Lowest level of a decomino with hard, free and attractive walls

· · · A
B C D E
F G · ·
H I J ·

In the union of these 10 unit squares, a particle has the energy ∫|∇ψ|² + ∮αψ², so that ∂ψ/∂n + αψ = 0 on the boundary. Here α = −1.5 along the right of AE; α = 0 (free, or Neumann) along the left of BFH and the right of J; and α = ∞ (hard, ψ = 0) on every other wall. Bound the lowest eigenvalue λ, in the continuum, and decide its sign. Then bound the probabilities of some well-occupied squares.

Bounds, including those on probabilities, are rounded outwards (lower ones down, upper ones up). Gaps and the probabilities' ranges come from the printed numbers.

Along a straight run of squares, the energy per unit probability is at least the lowest level of an interval with the same length and end coefficients.

direction | runs | length | α at the ends | level ≥
along x | A | 1 | −1.5, ∞ | −1.659
along x | BCDE | 4 | −1.5, 0 | −2.251
along x | FG | 2 | 0, ∞ | 0.616
along x | HIJ | 3 | 0, 0 | 0
along y | AE | 2 | ∞, ∞ | 2.467
along y | BFH, CGI | 3 | ∞, ∞ | 1.096
along y | D, J | 1 | ∞, ∞ | 9.869

No square's two runs are cheaper than B's, so slicing gives λ ≥ −1.155.

From above, try a piecewise bilinear ψ with these corner values:

 ·  ·  ·  0  0
 0  0  0  0 10
 0  0  0  0  0
 0  0  0  0  ·
 0  0  0  0  ·

Summed over A to J, ∫|∇ψ|² = (400 + 0 + 0 + 0 + 400 + 0 + 0 + 0 + 0 + 0)/6 = 400/3 and ∫ψ² = (400 + 0 + 0 + 0 + 400 + 0 + 0 + 0 + 0 + 0)/36 = 200/9. The integral of ψ² is 200/3 where α = −1.5. So λ ≤ 3/2 ≤ 1.500.

Hersch's method gives each shared edge its own number p, and adds p∫ψ² over that edge to the energy on one side and −p∫ψ² on the other, which changes nothing in total. Each square then separates into intervals with these Robin coefficients at their ends (α at walls), and λ is at least the lowest square's level. The table gives each interval's two coefficients and its ground state, with rounded constants and coordinates measured within the square, and adds up the exact levels, each rounded down.

square | x ends: ground state | y ends: ground state | level ≥
A | (∞, −1.5): sinh(1.29x) | (−0.1, ∞): sin(1.50(1−y)) | −1.659 + 2.263 = 0.604
B | (0, −0.4): cosh(0.678x) | (−0.6, ∞): sin(1.05(1−y)) | −0.460 + 1.108 = 0.648
C | (0.4, −2): cosh(2.05x + 0.20) | (1.6, ∞): sin(2.20(1−y)) | −4.185 + 4.838 = 0.653
D | (2, −3): cosh(3.00x + 0.80) | (∞, ∞): sin(πy) | −9.018 + 9.869 = 0.851
E | (3, −1.5): sinh(1.44x + 0.52) | (∞, 0.1): sin(1.63y) | −2.081 + 2.663 = 0.582
F | (0, −0.6): cosh(0.861x) | (0.9, 0.6): cos(1.15y − 0.67) | −0.742 + 1.315 = 0.573
G | (0.6, ∞): sin(1.88(1−x)) | (0.8, −1.6): cosh(1.64y + 0.53) | 3.533 − 2.696 = 0.837
H | (0, 0.7): cos(0.751x) | (∞, −0.9): sin(0.542y) | 0.563 + 0.294 = 0.857
I | (−0.7, 3): sin(0.336(1−x) + 0.11) | (∞, −0.8): sin(0.759y) | 0.112 + 0.576 = 0.688
J | (−3, 0): cosh(3.01(1−x)) | (∞, ∞): sin(πy) | −9.088 + 9.869 = 0.781

Hence λ ≥ 0.573, set by F. Subdividing tightens this. Each row below uses the optimal p on its grid for the lower bound, and Rayleigh–Ritz with piecewise biquadratic functions for the upper one. The best trial state's kinetic energy is 5.93. Graded parts grow as 1:3:5:… from both ends.

parts per side | numbers p | functions | lower | upper | gap/kinetic energy | time
1 | 11 | 32 | 0.595 | 0.713 | 2.0% | 7 ms
2 equal | 62 | 146 | 0.616 | 0.668 | 0.88% | 20 ms
4 graded | 284 | 614 | 0.642 | 0.660 | 0.30% | 40 ms
8 graded | 1208 | 2510 | 0.6523 | 0.6575 | 0.088% | 0.1 s
16 graded | 4976 | 10142 | 0.6557 | 0.6572 | 0.025% | 0.4 s

The attraction is too weak to pull λ below zero, which the printed certificate is the first to prove.

Add a potential ±v where the ground state has probability P. As a trial state it gives λ(±v) ≤ λ ± vP, so with λ ≤ 0.6572, Hersch's lower bounds on λ(+v) and λ(−v) confine P.

place | v | λ(+v) ≥ | λ(−v) ≥ | proved range of P | best trial state
E | 0.2 | 0.7572 | 0.5501 | 50.0% to 53.6% | 51.8%
A | 0.2 | 0.7493 | 0.5580 | 46.0% to 49.6% | 47.8%